Quantum free energy of scalar vibrations on a three-dimensional net with coordination 4, 5 and 6 at T = 1/10

The infinite net has sites A, B, C and D in each cell (r₁,r₂,r₃). The bonds are A–B, A–B(−1,1,0), A–C(0,1,0), A–C(0,1,−1), A–D, A–D(0,0,−1), B–C, B–D(1,0,0), C–D, C–D(1,−1,0) and their translates, where a bare letter means cell 0. Each site has one displacement u, with mass 1 and a pinning energy (1/2)u². Bonds have energy ½κ(u − u′)², with κ = 1 on every bond. With ħ and Boltzmann's constant 1, bound W, the excess of the quantum over the classical free energy per mode.

Bounds are rounded outwards (lower ones down, upper ones up), and the gaps between them come from the printed numbers. The factor by which the site weights grow is rounded up to a multiple of 1/2.

W is the mean of g = T ln(sinh y/y), y = 5√x, over the eigenvalues x = ω² of D, the matrix of force constants. As a sum of T ln(1 + x/ν²) over Matsubara frequencies ν, g(x) has derivatives of alternating sign. The absolute entries of D map the site weights (5, 3, 4, 4) to (57, 33, 45, 45), at most 23/2 times as much, so x ≤ 23/2, and pinning gives x ≥ 1.

Summing the squares in a row of Dᵏ gives the diagonal of D²ᵏ.
At A, D²: 7² + 6×1² = 55; D⁴: 55² + 4×13² + 2×12² + 6×2² + 10×1² = 4023; D⁶: 461² + 2×140² + 2×138² + 2×120² + 2×40² + 4×37² + 6×19² + 4×18² + 6×4² + 4×3² + 18×2² + 6×1² = 330957.
At B, D²: 5² + 4×1² = 29; D⁴: 29² + 2×12² + 2×11² + 4×2² + 10×1² = 1397; D⁶: 191² + 2×120² + 2×101² + 4×35² + 8×18² + 2×17² + 2×4² + 10×3² + 4×2² + 20×1² = 93911.
At C and D, D²: 6² + 5×1² = 41; D⁴: 41² + 2×13² + 2×12² + 11² + 5×2² + 11×1² = 2459; D⁶: 307² + 140² + 138² + 2×119² + 101² + 38² + 2×37² + 2×35² + 6×19² + 4×18² + 17² + 4×4² + 9×3² + 9×2² + 13×1² = 181993.

For k = 0, 1, …, the moments mₖ = ⟨xᵏ⟩ begin 1, 6, 83/2, 633/2, 5169/2, 44337/2, 394427/2, 3607959/2. The means of (23/2 − x)xᵏ begin 11/2, 55/2, 643/4, 4221/4, 30213/4, 230897/4. Those of (x − 1)xᵏ begin 5, 71/2, 275, 2268, 19584, 175045, and with both factors 22, 533/4, 1789/2, 6498.

A Gauss, Radau or Lobatto rule replaces the spectrum by a few weighted nodes with the same moments up to order K, fixing none, one or both ends of x's range as nodes. The others are the roots of a polynomial that is orthogonal under the weight which vanishes at those ends. The rule integrates a Hermite interpolant of g, whose remainder has one sign, so rules with a node at 1 give lower bounds and the others upper bounds.
K = 1: Lobatto gives (11/21) g(1) + (10/21) g(23/2) ≈ 0.1413 + 0.6396, so W ≥ 0.780.
   Gauss gives g(6), so W ≤ 0.905.
K = 2: Radau gives (11/61) g(1) + (50/61) g(71/10) ≈ 0.0486 + 0.8230, so W ≥ 0.871.
   Radau gives (11/13) g(5) + (2/13) g(23/2) ≈ 0.683 + 0.207, so W ≤ 0.890.
K = 3: Lobatto gives (341/3115) g(1) + 0.7993 g(533/88) + (306/3353) g(23/2) ≈ 0.0295 + 0.7275 + 0.1226, so W ≥ 0.8796.
   Gauss, from the roots of 22x² − 270x + 707, gives 0.52902 g(3.7872) + 0.47098 g(8.4855) ≈ 0.3577 + 0.5272, so W ≤ 0.8849.
K = 4: Radau, from the roots of 459x² − 6310x + 19556, gives 0.05432 g(1) + 0.60155 g(4.7193) + 0.34413 g(9.0280) ≈ 0.01465 + 0.46822 + 0.39990, so W ≥ 0.8827.
   Radau, from the roots of 2046x² − 22132x + 50861, gives 0.40134 g(3.3124) + 0.55416 g(7.5048) + 0.04450 g(23/2) ≈ 0.2488 + 0.5756 + 0.0598, so W ≤ 0.8842.
K = 5: Lobatto, from the roots of 30775x² − 380222x + 1051652, gives 0.037306 g(1) + 0.5010736 g(4.180302) + 0.4332046 g(8.174596) + 0.0284158 g(23/2) ≈ 0.010063 + 0.361029 + 0.474035 + 0.038168, so W ≥ 0.88329.
   Gauss, from the roots of 1489x³ − 27315x² + 149646x − 235572, gives 0.2497538 g(2.73947) + 0.5272225 g(6.033915) + 0.2230237 g(9.5711) ≈ 0.136595 + 0.478757 + 0.268446, so W ≤ 0.88380.
K = 6: Radau, from the roots of 55876x³ − 1123623x² + 6971134x − 13041140, gives 0.022407 g(1) + 0.3532936 g(3.50942) + 0.4559155 g(6.756124) + 0.1683837 g(9.8437) ≈ 0.006044 + 0.227394 + 0.443992 + 0.206124, so W ≥ 0.88355.
   Radau, from the roots of 1100249x³ − 18425427x² + 91558190x − 130363744, gives 0.1878760 g(2.472266) + 0.4933349 g(5.401309) + 0.3027084 g(8.873022) + 0.0160807 g(23/2) ≈ 0.0959402 + 0.4180743 + 0.3481061 + 0.0215997, so W ≤ 0.88373.

Gaps are relative to the last row's midpoint, W ≈ 0.884, and some odd K are skipped.
K | W ≥ | W ≤ | gap/W
6 | 0.88355 | 0.88373 | 0.020%
7 | 0.883611 | 0.883679 | 0.0077%
8 | 0.883640 | 0.883666 | 0.0029%
10 | 0.8836527 | 0.8836572 | 0.00051%
12 | 0.88365487 | 0.88365568 | 9.2×10⁻⁵%
These rules and 16 exact moments took 0.1 s. The Wigner–Kirkwood series begins 5/2 − 2075/144 + 131875/756 − 5384375/2016 ≈ −2508, with growing terms. Over a range of T, K = 8 gives:
T | W ≥ | W ≤
2/5 | 0.489973 | 0.489974
1/5 | 0.706937 | 0.706944
1/10 | 0.883640 | 0.883666
1/20 | 1.006636 | 1.006676
1/40 | 1.085462 | 1.085509

Doubling the mass of every A changes the moments to 1, 41/8, 493/16, 6563/32, 93425/64, …, and K = 12 then gives 0.7976612 ≤ W′ ≤ 0.7976626. The reduced isotopic partition-function ratio r per A has ln r = 4(W − W′)/T, so 3.439690 ≤ ln r ≤ 3.439780, where Bigeleisen and Mayer's first-order formula gives 14.6.